Pair creation of bosons on a graph of six sites and six bonds

The a are boson annihilation operators. Enclose the lowest eigenvalue E₀ of
  (a) H = 14a₁†a₁ + 9a₂†a₂ + 14a₃†a₃ + 9a₄†a₄ + 14a₅†a₅ + 14a₆†a₆ + (2a₁a₂ + 3a₂a₃ + 2a₂a₄ + a₃a₅ + 3a₄a₅ + 2a₄a₆ + h.c.)
  (b) H = 9a₁†a₁ + 9a₂†a₂ + 6a₃†a₃ + 6a₄†a₄ + 5a₅†a₅ + 6a₆†a₆ + (a₁a₂ + 2a₂a₃ + a₂a₄ + 2a₃a₅ + 2a₄a₅ + 2a₄a₆ + h.c.)
  (c) H = 4a₁†a₁ + 4a₂†a₂ + 4a₃†a₃ + 4a₄†a₄ + 4a₅†a₅ + 4a₆†a₆ + (a₁a₂ + a₂a₃ + a₂a₄ + a₃a₅ + a₄a₅ + a₄a₆ + h.c.)

Bounds are rounded outwards (lower ones down, upper ones up). Percentages come from the rounded numbers as printed.

(a) Write |A|² for A†A, and share each pair term between the squares of its two sites:
  |13a₁ + a₂†|² = 1 + 169a₁†a₁ + a₂†a₂ + (13a₁a₂ + h.c.)
  |a₁† + 8a₂ + a₃† + a₄†|² = 3 + a₁†a₁ + 64a₂†a₂ + a₃†a₃ + a₄†a₄ + (8a₁a₂ + a₃†a₁ + a₄†a₁ + 8a₂a₃ + 8a₂a₄ + a₄†a₃ + h.c.)
  |4a₂† + 26a₃ + a₅†|² = 17 + 16a₂†a₂ + 676a₃†a₃ + a₅†a₅ + (104a₂a₃ + 4a₅†a₂ + 26a₃a₅ + h.c.)
  |a₂† + 8a₄ + a₅† + a₆†|² = 3 + a₂†a₂ + 64a₄†a₄ + a₅†a₅ + a₆†a₆ + (8a₂a₄ + a₅†a₂ + a₆†a₂ + 8a₄a₅ + 8a₄a₆ + a₆†a₅ + h.c.)
  |a₃† + 4a₄† + 26a₅|² = 17 + a₃†a₃ + 16a₄†a₄ + 676a₅†a₅ + (4a₄†a₃ + 26a₃a₅ + 104a₄a₅ + h.c.)
  |a₄† + 13a₆|² = 1 + a₄†a₄ + 169a₆†a₆ + (13a₄a₆ + h.c.)
Subtracting these from H with weights 1/13, 1/8, 1/52, 1/8, 1/52, 1/13 leaves R, where
  104R = −162 + 91a₁†a₁ + 51a₂†a₂ + 89a₃†a₃ + 51a₄†a₄ + 89a₅†a₅ + 91a₆†a₆ − (13a₃†a₁ + 13a₄†a₁ + 21a₅†a₂ + 13a₆†a₂ + 21a₄†a₃ + 13a₆†a₅ + h.c.).
Its quadratic part is diagonally dominant, hence nonnegative, so E₀ ≥ −81/52 ≥ −1.5577.

For an upper bound, take (16 − a₁†a₂† − 2a₂†a₃† − 2a₂†a₄† − a₃†a₅† − 2a₄†a₅† − a₄†a₆†)|0⟩. With amplitudes v₀ and vᵢⱼ, pair couplings g and frequencies ω, the energy is 2v₀Σ gᵢⱼvᵢⱼ + Σ (ωᵢ + ωⱼ)vᵢⱼ² over the squared norm. So ⟨H⟩ = [32·(−21) + 23 + 23·4 + 18·4 + 28 + 23·4 + 23]/271 = −342/271 ≤ −1.2619.

Hence −1.5577 ≤ E₀ ≤ −1.2619, a gap of 23% of the trial energy's depth below the vacuum (at 0). Numerically (uncertified) E₀ ≈ −1.4601, so the upper bound has 67% of the slack.

(b) Take
  |16a₁ + a₂†|² = 1 + 256a₁†a₁ + a₂†a₂ + (16a₁a₂ + h.c.)
  |a₁† + 16a₂ + 2a₃† + a₄†|² = 6 + a₁†a₁ + 256a₂†a₂ + 4a₃†a₃ + a₄†a₄ + (16a₁a₂ + 2a₃†a₁ + a₄†a₁ + 32a₂a₃ + 16a₂a₄ + 2a₄†a₃ + h.c.)
  |a₂† + 5a₃ + a₅†|² = 2 + a₂†a₂ + 25a₃†a₃ + a₅†a₅ + (5a₂a₃ + a₅†a₂ + 5a₃a₅ + h.c.)
  |a₂† + 10a₄ + 2a₅† + 2a₆†|² = 9 + a₂†a₂ + 100a₄†a₄ + 4a₅†a₅ + 4a₆†a₆ + (10a₂a₄ + 2a₅†a₂ + 2a₆†a₂ + 20a₄a₅ + 20a₄a₆ + 4a₆†a₅ + h.c.)
  |a₃† + a₄† + 4a₅|² = 2 + a₃†a₃ + a₄†a₄ + 16a₅†a₅ + (a₄†a₃ + 4a₃a₅ + 4a₄a₅ + h.c.)
  |a₄† + 5a₆|² = 1 + a₄†a₄ + 25a₆†a₆ + (5a₄a₆ + h.c.)
Subtracting these from H with weights 1/32, 1/32, 1/5, 1/20, 1/4, 1/5 leaves R, where
  160R = −283 + 155a₁†a₁ + 115a₂†a₂ + 100a₃†a₃ + 83a₄†a₄ + 96a₅†a₅ + 128a₆†a₆ − (10a₃†a₁ + 5a₄†a₁ + 48a₅†a₂ + 16a₆†a₂ + 50a₄†a₃ + 32a₆†a₅ + h.c.).
Its quadratic part is diagonally dominant, hence nonnegative, so E₀ ≥ −283/160 ≥ −1.7688.

For an upper bound, take (14 − a₁†a₂† − 2a₂†a₃† − a₂†a₄† − 2a₃†a₅† − 2a₄†a₅† − 2a₄†a₆†)|0⟩. So ⟨H⟩ = [28·(−18) + 18 + 15·4 + 15 + 11·4 + 11·4 + 12·4]/214 = −275/214 ≤ −1.2850.

Hence −1.7688 ≤ E₀ ≤ −1.2850, a gap of 38% of the trial energy's depth below the vacuum (at 0). Numerically E₀ ≈ −1.6096, so the upper bound has 67% of the slack.

(c) Take
  |6a₁ + a₂†|² = 1 + 36a₁†a₁ + a₂†a₂ + (6a₁a₂ + h.c.)
  |a₁† + 6a₂ + a₃† + a₄†|² = 3 + a₁†a₁ + 36a₂†a₂ + a₃†a₃ + a₄†a₄ + (6a₁a₂ + a₃†a₁ + a₄†a₁ + 6a₂a₃ + 6a₂a₄ + a₄†a₃ + h.c.)
  |a₂† + 6a₃ + a₅†|² = 2 + a₂†a₂ + 36a₃†a₃ + a₅†a₅ + (6a₂a₃ + a₅†a₂ + 6a₃a₅ + h.c.)
  |a₂† + 6a₄ + a₅† + a₆†|² = 3 + a₂†a₂ + 36a₄†a₄ + a₅†a₅ + a₆†a₆ + (6a₂a₄ + a₅†a₂ + a₆†a₂ + 6a₄a₅ + 6a₄a₆ + a₆†a₅ + h.c.)
  |a₃† + a₄† + 6a₅|² = 2 + a₃†a₃ + a₄†a₄ + 36a₅†a₅ + (a₄†a₃ + 6a₃a₅ + 6a₄a₅ + h.c.)
  |a₄† + 6a₆|² = 1 + a₄†a₄ + 36a₆†a₆ + (6a₄a₆ + h.c.)
Subtracting these from H with weights 1/12, 1/12, 1/12, 1/12, 1/12, 1/12 leaves R, where
  12R = −12 + 11a₁†a₁ + 9a₂†a₂ + 10a₃†a₃ + 9a₄†a₄ + 10a₅†a₅ + 11a₆†a₆ − (a₃†a₁ + a₄†a₁ + 2a₅†a₂ + a₆†a₂ + 2a₄†a₃ + a₆†a₅ + h.c.).
Its quadratic part is diagonally dominant, hence nonnegative, so E₀ ≥ −1.

For an upper bound, take (9 − a₁†a₂† − a₂†a₃† − a₂†a₄† − a₃†a₅† − a₄†a₅† − a₄†a₆†)|0⟩. So ⟨H⟩ = [18·(−6) + 8 + 8 + 8 + 8 + 8 + 8]/87 = −20/29 ≤ −0.6896.

Hence −1 ≤ E₀ ≤ −0.6896, a gap of 45% of the trial energy's depth below the vacuum (at 0). Numerically E₀ ≈ −0.8107, so the lower bound has 61% of the slack.